Density-matrix bounds for silole (C₄H₆Si) as its C1–H1 and C4–H6 bonds stretch, (10e, 10o)

The model geometry is C2v, with these bond lengths in Å: C1–C2, C3–C4 1.34; C1–C4 1.46; Si–C2, Si–C3 1.89; C1–H1, C4–H6 1.08; C2–H2, C3–H5 1.08; Si–H3, Si–H4 1.46. Angles: C3–Si–C2 89°, H3–Si–C2 113°, H2–C2–Si 128°, H1–C1–C2 124°. Dihedrals: C3–Si–C2–C1 0°, H3–Si–C2–C1 about 115°, H2–C2–Si–C3 180°, H1–C1–C2–Si 180°. From there C1–H1 and C4–H6 are set to r = 0.9, 1.08, 1.3, 1.6, 1.8, 2.2 and 2.7 Å, the pieces moving rigidly. At each point H is the Coulomb Hamiltonian of 10 electrons in the 10 natural orbitals of a ¹A₁ CASSCF/6-31G solution, with 17 inner orbitals (9 a₁, 2 b₁, 6 b₂) kept full. This finite model is defined by its integrals in double precision, and its lower bounds say nothing about the continuum.

Orbitals at 1.08 Å (C2v labels; main atomic weights):
1 (a₁): σ(C–C, C–H); C1/C4 2s 37%, C1/C4 2p 37%
2 (b₂): σ(C1–H1, C4–H6); H1/H6 1s 46%, C1/C4 2p 37%
3 (a₁): σ(C1–C4); C1/C4 2p 79%, H1/H6 1s 17%
4 (b₁): π(C–C); C1/C4 2p 64%, C2/C3 2p 35%
5 (a₂): π(C1–C2, C3–C4); C2/C3 2p 65%, C1/C4 2p 34%
6 (b₁): π*(C1–C2, C3–C4); C2/C3 2p 61%, C1/C4 2p 37%
7 (a₂): π*(C–C); C1/C4 2p 66%, C2/C3 2p 34%
8 (b₂): σ*(C–C, C–H); C1/C4 2s 46%, C1/C4 2p 30%
9 (a₁): σ*(C1–H1, C4–H6); H1/H6 1s 56%, C1/C4 2p 26%
10 (b₂): σ*(C–C, C–H); C1/C4 2p 64%, H1/H6 1s 31%

E(r) is H's lowest singlet eigenvalue, in millihartree (mEh) from −443.730 hartree. The correlation energy will mean its depth below the restricted Hartree–Fock solution of H that is reached from Φ, the closed-shell determinant of these orbitals with most weight in that state. How do the lower bounds hold up along this path, and do MP2 or coupled cluster fall below them?

Energy bounds are rounded outwards (lower ones down, upper ones up), and MP2, CCSD and CCSD(T) energies towards E. The bounds' gaps, and the percentages that follow, come from the printed numbers.

⟨H⟩ is linear in the one- and two-electron density matrices (the moments), so its minimum under conditions that every state obeys is a lower bound, here certified in interval arithmetic. The minimizing moments are called the optimum. With annihilators a, occupations n = a†a and their total N, ⟨B†B⟩ ≥ 0 for any linear combination B of monomials aa (D), a†a† (Q) or a†a (G). For aaa (T1) or a†aa (T2), the three-electron terms cancel in ⟨B†B + BB†⟩ ≥ 0. The moments are spin-invariant, and obey the sum rules ⟨X(N − 10)⟩ = ⟨XS_z⟩ = 0 for X = 1 or a†a.

Full CI gives the trial state Ψ (¹A₁), which is numerically exact, so the gaps below are the lower bounds' own slack.
r | natural occupations | weight of Φ | correlation energy | E ≤
0.9 Å | 1.99 1.99 1.98 1.93 1.87 0.13 0.07 0.02 0.01 0.01 | 0.88 | 115 | −53.600
1.08 Å | 1.98 1.98 1.98 1.93 1.87 0.13 0.07 0.02 0.02 0.02 | 0.87 | 125 | −125.937
1.3 Å | 1.98 1.96 1.96 1.93 1.87 0.13 0.07 0.04 0.04 0.02 | 0.86 | 141 | −92.916
1.6 Å | 1.98 1.92 1.92 1.91 1.87 0.14 0.09 0.08 0.07 0.02 | 0.82 | 168 | 1.310
1.8 Å | 1.98 1.92 1.87 1.86 1.86 0.14 0.14 0.13 0.08 0.02 | 0.77 | 191 | 60.477
2.2 Å | 1.98 1.92 1.86 1.72 1.67 0.33 0.28 0.15 0.08 0.02 | 0.63 | 251 | 145.280
2.7 Å | 1.98 1.91 1.85 1.49 1.34 0.66 0.51 0.16 0.08 0.02 | 0.42 | 345 | 192.70

Lower bounds, with each gap as a share of the correlation energy:
r | DQ | DQG | DQG+T1 | DQG+T1+T2
0.9 Å | −1608 (1352%) | −71.12 (15%) | −59.41 (5.1%) | −54.016 (0.36%)
1.08 Å | −2049 (1538%) | −145.43 (16%) | −132.45 (5.2%) | −126.444 (0.41%)
1.3 Å | −2281 (1552%) | −114.5 (15%) | −100.60 (5.4%) | −93.596 (0.48%)
1.6 Å | −2359 (1405%) | −22.8 (14%) | −8.40 (5.8%) | 0.283 (0.61%)
1.8 Å | −2349 (1262%) | 34.7 (13%) | 49.31 (5.8%) | 59.166 (0.69%)
2.2 Å | −2289 (970%) | 116.0 (12%) | 131.91 (5.3%) | 143.457 (0.73%)
2.7 Å | −2222 (700%) | 161.2 (9.1%) | 178.67 (4.1%) | 190.39 (0.67%)
mean seconds | 0.2 | 0.3 | 1 | 8.1

Next is the DQG optimum, uncertified. An eigenvalue is the least value of a condition's mean square over B with coefficients of norm 1 (– if above −10⁻⁵). At 2.7 Å another singlet is so close that the optimum may resemble a mixture of states.
r | DQG gap | largest difference from Ψ's occupations | T1 eigenvalue | T2 eigenvalue | gap closed by T1
0.9 Å | 17.52 | 0.021 | −0.0085 | −0.013 | 67%
1.08 Å | 19.493 | 0.023 | −0.0094 | −0.015 | 67%
1.3 Å | 21.584 | 0.025 | −0.011 | −0.018 | 64%
1.6 Å | 24.11 | 0.029 | −0.014 | −0.021 | 60%
1.8 Å | 25.777 | 0.033 | −0.016 | −0.025 | 57%
2.2 Å | 29.28 | 0.049 | −0.023 | −0.038 | 54%
2.7 Å | 31.5 | 0.064 | −0.036 | −0.060 | 55%

At 1.08 Å, Ψ has the leading weights |2222200000⟩ 0.875, |2221111000⟩ 0.036, |2222020000⟩ 0.035 (digits are occupations of that point's natural orbitals, in order). The DQG optimum violates T2, for example on orbitals 4 [π(C–C)], 5 [π(C1–C2, C3–C4)], 6 [π*(C1–C2, C3–C4)], 7 [π*(C–C)] and 8 [σ*(C–C, C–H)]. Take B₁ = a†₈↓a₆↑a₄↓ and B₂ = a†₈↓a₇↑a₅↓ (braces are anticommutators).
rounded mean of | Ψ | DQG
{B₁†, B₁} = n₄↓n₆↑(1−n₈↓) + (1−n₄↓)(1−n₆↑)n₈↓ = n₈↓ + n₄↓n₆↑ − n₄↓n₈↓ − n₆↑n₈↓ | 0.0501 | 0.0593
{B₂†, B₂} = n₅↓n₇↑(1−n₈↓) + (1−n₅↓)(1−n₇↑)n₈↓ | 0.0205 | 0.0135
{B₁†, B₂} = [(1−n₈↓) + n₈↓]a†₄↓a†₆↑a₇↑a₅↓ = a†₄↓a†₆↑a₇↑a₅↓ | −0.0288 | −0.0319
In the last column the cross term's size exceeds the Cauchy–Schwarz limit √(0.0593×0.0135) = 0.0283. For B = B₁ + 2B₂, ⟨B†B + BB†⟩ = 0.0593 + 4×0.0135 − 4×0.0319 = −0.0143, against 0.0169 in Ψ. Alone, this 2×2 block gives E ≥ −145.34, closing 0.5% of the gap.

That optimum also violates T1, for example on orbitals 4 [π(C–C)], 5 [π(C1–C2, C3–C4)] and 6 [π*(C1–C2, C3–C4)]. Take B₁ = a₆↑a₅↓a₄↑ and B₂ = a₆↓a₅↑a₄↑.
rounded mean of | Ψ | DQG
{B₁†, B₁} = n₄↑n₅↓n₆↑ + (1−n₄↑)(1−n₅↓)(1−n₆↑) = 1 − n₄↑ − n₅↓ − n₆↑ + n₄↑n₅↓ + n₄↑n₆↑ + n₅↓n₆↑ | 0.0132 | 0.0061
{B₂†, B₂} = n₄↑n₅↑n₆↓ + (1−n₄↑)(1−n₅↑)(1−n₆↓) | 0.0031 | 0.0024
{B₁†, B₂} = [n₄↑ + (1−n₄↑)]a†₅↓a†₆↑a₆↓a₅↑ = a†₅↓a†₆↑a₆↓a₅↑ | 0.0049 | 0.0074
In the last column the cross term's size exceeds the Cauchy–Schwarz limit √(0.0061×0.0024) = 0.0038. For B = B₁ − B₂, ⟨B†B + BB†⟩ = 0.0061 + 0.0024 − 2×0.0074 = −0.0063, against 0.0065 in Ψ. Alone, this 2×2 block gives E ≥ −145.36, closing 0.4% of the gap.

At 2.7 Å, where the DQG gap is largest in mEh, Ψ has the leading weights |2222200000⟩ 0.424, |2221111000⟩ 0.176, |2222020000⟩ 0.106. The DQG optimum violates T1, for example on orbitals 5 [σ(C1–H1, C4–H6)] and 6, 7 [σ*(C1–H1, C4–H6)]. Take B₁ = a₇↑a₆↓a₆↑ and B₂ = a₇↑a₅↓a₅↑.
rounded mean of | Ψ | DQG
{B₁†, B₁} = n₆↑n₆↓n₇↑ + (1−n₆↑)(1−n₆↓)(1−n₇↑) = 1 − n₆↑ − n₆↓ − n₇↑ + n₆↑n₆↓ + n₆↑n₇↑ + n₆↓n₇↑ | 0.556 | 0.550
{B₂†, B₂} = n₅↑n₅↓n₇↑ + (1−n₅↑)(1−n₅↓)(1−n₇↑) | 0.171 | 0.178
{B₁†, B₂} = [n₇↑ + (1−n₇↑)]a†₆↑a†₆↓a₅↓a₅↑ = a†₆↑a†₆↓a₅↓a₅↑ | −0.299 | −0.329
In the last column the cross term's size exceeds the Cauchy–Schwarz limit √(0.550×0.178) = 0.313. For B = B₁ + 2B₂, ⟨B†B + BB†⟩ = 0.550 + 4×0.178 − 4×0.329 = −0.054, against 0.044 in Ψ. Alone, this 2×2 block gains next to nothing.

That optimum also violates T2, for example on orbitals 4, 5 [σ(C1–H1, C4–H6)] and 6 [σ*(C1–H1, C4–H6)]. Take B₁ = a†₅↓a₆↑a₄↑ and B₂ = a†₄↓a₆↑a₅↑.
rounded mean of | Ψ | DQG
{B₁†, B₁} = n₄↑(1−n₅↓)n₆↑ + (1−n₄↑)n₅↓(1−n₆↑) = n₅↓ − n₄↑n₅↓ + n₄↑n₆↑ − n₅↓n₆↑ | 0.176 | 0.190
{B₂†, B₂} = (1−n₄↓)n₅↑n₆↑ + n₄↓(1−n₅↑)(1−n₆↑) | 0.058 | 0.031
{B₁†, B₂} = −[n₆↑ + (1−n₆↑)]a†₄↑a†₄↓a₅↓a₅↑ = −a†₄↑a†₄↓a₅↓a₅↑ | −0.085 | −0.091
In the last column the cross term's size exceeds the Cauchy–Schwarz limit √(0.190×0.031) = 0.077. For B = B₁ + 2B₂, ⟨B†B + BB†⟩ = 0.190 + 4×0.031 − 4×0.091 = −0.050, against 0.068 in Ψ. Alone, this 2×2 block gains next to nothing.

MP2, CCSD (iterated from the CISD amplitudes) and CCSD(T) are floating-point values for the same H, on the restricted Hartree–Fock solution that Φ relaxes to. A value below a lower bound is marked with the first rung that shows it. A ? means that the printed bounds do not decide. Unmarked values lie above E.
r | HOMO–LUMO gap (hartree) | MP2 | CCSD | CCSD(T)
0.9 Å | 0.47 | −13.9 | −52.82 | −53.427
1.08 Å | 0.47 | −82.8 | −125.05 | −125.740
1.3 Å | 0.47 | −43.9 | −91.84 | −92.67
1.6 Å | 0.47 | 62.2 | 2.73 | 1.63
1.8 Å | 0.47 | 132.4 | 62.21 | 60.81
2.2 Å | 0.38 | 247.3 | 147.7 | 145.112 ?
2.7 Å | 0.26 | 336.7 | 182.2 < DQG+T1+T2 | 174.7 < DQG+T1
CCSD is below this H's exact energy at 2.7 Å, by at least 190.39 − 182.2 = 8.19 mEh (2.4% of the correlation energy). CCSD(T) is below this H's exact energy at 2.7 Å, by at least 190.39 − 174.7 = 15.69 mEh (4.5% of the correlation energy).

One point's lower bound and another's upper bound enclose E(2.7 Å) − E(1.08 Å), which the trial energies put at 318.637.
conditions | at least | at most | width over that
DQG | 161.2 − (−125.937) = 287.137 | 192.70 − (−145.43) = 338.13 | 16%
DQG+T1 | 178.67 − (−125.937) = 304.607 | 192.70 − (−132.45) = 325.15 | 6.4%
DQG+T1+T2 | 190.39 − (−125.937) = 316.327 | 192.70 − (−126.444) = 319.144 | 0.88%
DQG proves that 1.08 Å is the lowest of these points in this orbital space, whereas DQ cannot rule out 0.9 Å, 1.3 Å, 1.6 Å, 1.8 Å, 2.2 Å or 2.7 Å.